Six-state clock model on the layered tetragonal lattice, with J₁, J₂ and J₃

The infinite layered tetragonal lattice consists of the integer points (x, y, z), with metric R² = 2x² + 2y² + 3z². Each site has an angle φ that is a multiple of 60°, and H = Σ 2J cos(φᵢ − φⱼ), counting each pair once, with couplings labelled by symmetry class.

class | R² | example | pairs per site
1 | 2 | (0,0,0) to (1,0,0) | 2
2 | 3 | (0,0,0) to (0,0,1) | 1
3 | 4 | (0,0,0) to (1,1,0) | 2

Bound the ground-state energy per site, E₀, for (J₁, J₂, J₃) = (2, −1, 1), (−4, −3, 2), (−2, 1, 1) and (2, 2, 1).

With spatial averages C = ⟨2cos(φᵢ − φⱼ)⟩, the energy per site is E = 2J₁C₁ + J₂C₂ + 2J₃C₃. An inequality that holds in every state of a small cluster can be averaged over all the cluster's symmetry images. That makes it a linear constraint on these moments in any configuration, periodic or not. Below, a, b, c, … are the values on a cluster's sites, in order, and brackets give the classes of their pairs. Each step adds a constraint that the last optimum violates, and minimizes E again. The steps were picked from a wider search, with the final certificate known.

For (2, −1, 1), E = 4C₁ − C₂ + 2C₃. Term by term, E ≥ −14 at the moments (C₁, C₂, C₃) = (−2, 2, −2).
On the right triangle a (0,0,0), b (1,0,0), c (0,1,0) [ab, ac in class 1; bc in 3], with [ab] for 2cos(a − b), 3[ab] + 3[ac] + 2[bc] ≥ −8 in all 6³ states, so L₁ = 4 + 3C₁ + C₃ ≥ 0. It was −4 at the last optimum; now linear programming gives E ≥ −26/3 at (−2/3, 2, −2).
On the sites of L₁, [ab] + [ac] + 2[bc] ≥ −4 in all 6³ states, so L₂ = 2 + C₁ + C₃ ≥ 0. It was −2/3; now E ≥ −8 at (−1, 2, −1).
On the square a (0,0,0), b (1,0,0), c (0,1,0), d (1,1,0) [ab, ac, bd, cd in 1; ad, bc in 3], [ab] + [ac] + [ad] + [bc] + [bd] + [cd] ≥ −4 in all 6⁴ states, so L₃ = 2 + 2C₁ + C₃ ≥ 0. It was −1; now E ≥ −6 at (−2, 2, 2).
The certificate is E + 6 = 2L₃ + (2 − C₂), in which no term is negative. From above, a search of periodic cells suggests φ = 180° where x + y ≡ 0 mod 2; otherwise φ = 0° (2-site cell). Per cell 2cos(φᵢ − φⱼ) sums to −8 over 4, 4 over 2 and 8 over 4 pairs, which matches the optimum, so E₀ = −6.
Relative to the ordering energy (a uniformly random configuration’s energy minus this one’s), 6, the gap went 133%, 44%, 33%, 0, and dropping one constraint reopens it to 33% (L₃). For general couplings the multipliers are 2J₃ on L₃, 2J₁ − 4J₃ on (2 + C₁) and −J₂ on (2 − C₂). Varying J₃ alone, the proof holds for 0 ≤ J₃ ≤ 1. Above 1 the structure is beaten by φ = 180° where y ≡ 0 mod 2; otherwise φ = 0° (2-site cell), with moments (0, 2, −2).

For (−4, −3, 2), E = −8C₁ − 3C₂ + 4C₃. With L₁ to L₃, E ≥ −30 at (2, 2, −2).
On the sites of L₁, −3[ab] − 3[ac] + 2[bc] ≥ −8 in all 6³ states, so L₄ = 4 − 3C₁ + C₃ ≥ 0. It was −4; now E ≥ −58/3 at (2/3, 2, −2).
On the sites of L₁, −[ab] − [ac] + 2[bc] ≥ −4 in all 6³ states, so L₅ = 2 − C₁ + C₃ ≥ 0. It was −2/3; now E ≥ −18 at (1, 2, −1).
On the sites of L₃, −[ab] − [ac] + [ad] + [bc] − [bd] − [cd] ≥ −4 in all 6⁴ states, so L₆ = 2 − 2C₁ + C₃ ≥ 0. It was −1; now E ≥ −14 at (2, 2, 2).
The certificate is E + 14 = 4L₆ + 3(2 − C₂). Take φ = 0° everywhere. Per cell 2cos(φᵢ − φⱼ) sums to 4 over 2, 2 over 1 and 4 over 2 pairs, which matches the optimum, so E₀ = −14.
Relative to the ordering energy, 14, the gap went 114%, 38%, 29%, 0, and dropping one constraint reopens it to 29% (L₆). For general couplings the multipliers are 2J₃ on L₆, −2J₁ − 4J₃ on (2 − C₁) and −J₂ on (2 − C₂). Varying J₂ alone, the proof holds for J₂ ≤ 0. Above 0 the structure is beaten by φ = 300° where y + z ≡ 0 mod 2; otherwise φ = 120° (2-site cell), with moments (0, −2, −2).

For (−2, 1, 1), E = −4C₁ + C₂ + 2C₃. With L₁ to L₆, E ≥ −6 at (2, −2, 2).
The certificate is E + 6 = 2L₆ + (2 + C₂). Take φ = 300° where y + z ≡ 0 mod 2; otherwise φ = 120° (2-site cell). Per cell 2cos(φᵢ − φⱼ) sums to 0 over 4, −4 over 2 and −8 over 4 pairs, and the moments are (0, −2, −2), so E₀ = −6.
Relative to the ordering energy, 6, dropping one constraint reopens the gap to 33% (L₆). The simpler choice of φ = 0° everywhere has moments (2, 2, 2), so the certificate's nonzero term is 2 + C₂ = 4, and it lies 4 above the lower bound.

For (2, 2, 1), E = 4C₁ + 2C₂ + 2C₃. With L₁ to L₆, E ≥ −8 at (−2, −2, 2).
The certificate is E + 8 = 2L₃ + 2(2 + C₂). Take φ = 300° where x + y + z ≡ 0 mod 2; otherwise φ = 120° (2-site cell). Per cell 2cos(φᵢ − φⱼ) sums to −8 over 4, −4 over 2 and 8 over 4 pairs, which matches the optimum, so E₀ = −8.
Relative to the ordering energy, 8, dropping one constraint reopens the gap to 25% (L₃). The simpler choice of φ = 0° everywhere has moments (2, 2, 2), so the certificate's nonzero terms are L₃ = 8 and 2 + C₂ = 4, and it lies 2·8 + 2·4 = 24 above the lower bound.

The searches whose results were kept took 0.1 s, with candidate clusters already listed.